Stretching zero-point energy of chloro(methyl)germane

Consider the 7 bonds of chloro(methyl)germane (SMILES [CH3][GeH2][Cl]), leaving out all other motion: 1 is Ge–Cl (2.191 Å, a = 1.43 Å⁻¹); 2 is C–Ge (1.956 Å, a = 1.49 Å⁻¹); 3 and 4 are Ge–H (1.542 Å, a = 1.46 Å⁻¹); 5 and 6 are C–H (1.100 Å, a = 1.93 Å⁻¹); 7 is C–H (1.101 Å, a = 1.93 Å⁻¹). With Δrᵢ a bond's extension and aᵢ its Morse parameter, let xᵢ = aᵢΔrᵢ ∈ ℝ, pᵢ = −i∂/∂xᵢ and yᵢ = 1 − exp(−xᵢ). Wilson's kinetic matrix and B3LYP/def2-SVP force constants, rounded and without couplings under 0.4%, give symmetric matrices g and f. In cm⁻¹, H = p·gp + y·fy, with

p·gp = 1.45p₁² + 3.63p₂² + 36.1(p₃² + p₄²) + 67.5(p₅² + p₆² + p₇²) − 0.3p₁p₂ − 0.27(p₁p₃ + p₁p₄) − 0.37(p₂p₃ + p₂p₄) − 2.8(p₂p₅ + p₂p₆) − 2.7p₂p₇ − 0.34p₃p₄ − 3.4(p₅p₆ + p₅p₇ + p₆p₇),
y·fy = 29900y₁² + 30300y₂² + 31600(y₃² + y₄²) + 36400(y₅² + y₆²) + 35900y₇² + 1500y₁y₂ + 800(y₁y₃ + y₁y₄) + 410(y₂y₃ + y₂y₄ + y₂y₇).

Bound its lowest eigenvalue E. All claims are about this model, not about experiment.

Bounds, including any figure marked "at least", are rounded outwards (lower ones down, upper ones up); within lower bounds, ε and d·η/2 are rounded up, and the bonds' energies down. The percentages below come from the printed numbers.

Uncoupled, each bond would be a Morse oscillator with energy √(gᵢᵢfᵢᵢ) − gᵢᵢ/4, in all 207.856 + 330.738 + 2·1059.039 + 2·1550.607 + 1539.804 = 7297.690. Since |2gᵢⱼpᵢpⱼ| ≤ ε(gᵢᵢpᵢ² + gⱼⱼpⱼ²) for ε = |gᵢⱼ|/√(gᵢᵢgⱼⱼ), and likewise for f, paying for the cross terms leaves the shares (0.896, 0.633, 0.959, 0.959, 0.858, 0.858, 0.861) of the gᵢᵢ and (0.947, 0.954, 0.979, 0.979, 1, 1, 0.993) of the fᵢᵢ. So E ≥ 191.47 + 257.14 + 2·1026.24 + 2·1437.45 + 1424.85 = 6800.84, and with one quantum in bond 1 the next level is at least 7181.84.

Completing a square with any vector field F(x) gives p·gp ≥ div F − F·g⁻¹F. Take F = N(y − η) for a matrix N with diagonal d, so that div F = Σdᵢ(1 − yᵢ), and put η = f⁻¹d/2. What remains is a quadratic form, and

E ≥ tr N − d·η/2 whenever f − Nᵀg⁻¹N ⪰ 0.

For N = diag(197.3, 226.5, 1059.2, 1059.2, 1486.7, 1486.7, 1479.3) that matrix has the pivots 2910, 15600, 488, 421, 2960, 2190, 5.46, and E ≥ 6994.9 − 63.93. The choice N = √(gf) makes the matrix vanish. Its trace is half the sum of the harmonic frequencies 415.2, 654.5, 2130.8, 2141.2, 3048.5, 3160.6, 3174.2, which before their rounding is at least 7362.492. It has d = (207.75, 328.43, 1068.03, 1068.03, 1567.02, 1567.02, 1556.21) and η = (0.00290, 0.00497, 0.0168, 0.0168, 0.0215, 0.0215, 0.0216), whose unrounded values give d·η/2 ≤ 69.667.

From above, take the product of exp(−bᵢ(1 − mᵢ)xᵢ + bᵢyᵢ), with b = (143.6, 91.36, 29.59, 29.59, 23.22, 23.22, 23.06) and means ⟨y⟩ = m = (0.00291, 0.00503, 0.0168, 0.0168, 0.0215, 0.0215, 0.0217). Its energy is 3614.08 (kinetic) + 3614.21 (variances) + 69.63 (m·fm). Ritz's method multiplies it by polynomials in y. Each distance below is to the best opposite bound, 7292.825 or 7292.843, relative to the anharmonic correction 69.667.

method | bound | distance | time
N diagonal | ≥ 6930.97 | 519% | 30 ms
N on bonds that meet (31 entries) | ≥ 7292.22 | 0.89% | 60 ms
N full (49 entries) | ≥ 7292.825 | 0.026% | 20 ms
degree 0 (1 function) | ≤ 7298.0 | 7.4% | 40 ms
degree 2 (36 functions) | ≤ 7292.94 | 0.17% | 50 ms
degree 4 (330 functions) | ≤ 7292.844 | 0.027% | 60 ms
degree 6 (1716 functions) | ≤ 7292.843 | 0.026% | 100 ms

Temple's inequality cannot start, since 7181.84 is 111 below the trial energy. So 7292.825 ≤ E ≤ 7292.843 for chloro(methyl)germane, and the uncoupled value is too high by at least 4.8.

Forcing some entries of N to zero, and maximizing its trace again, shows what the 5 kinds of pair with the largest |NᵢⱼNⱼᵢ| are worth; the loss is the fall in the lower bound. Couplings are relative to the geometric mean of the diagonal, and the correlation of the y's is the Ritz state's.

pairs | bonds | in g | in f | correlation | loss
(2,5) (2,6) | C–Ge, C–H | −0.089 | 0 | −0.035 | 93
(5,6) | C–H, C–H | −0.025 | 0 | −0.013 | 39
(5,7) (6,7) | C–H, C–H | −0.025 | 0 | −0.013 | 55
(2,7) | C–Ge, C–H | −0.086 | 0.006 | −0.036 | 58
(1,3) (1,4) | Ge–Cl, Ge–H | −0.019 | 0.013 | −0.012 | 3.8

For other masses, recalculate the full N, and the Ritz value at degree 6 with b and m adapted to the new g. A deuteron on bond 3 makes g₃₃ = 18.29 and 6989.353 ≤ E ≤ 6989.370. A deuteron on bond 5 makes g₅₅ = 36.37 and 6882.522 ≤ E ≤ 6882.542. A deuteron on bond 7 makes g₇₇ = 36.37 and 6885.404 ≤ E ≤ 6885.424. In this model deuterium therefore prefers bond 5 (C–H), by at least 2.8 cm⁻¹.

Gaps and ratios use the printed bounds unless stated. Intermediate decimals and uncertified values are each rounded from full precision. The final lower bound is that of the full N, kept to eight decimals.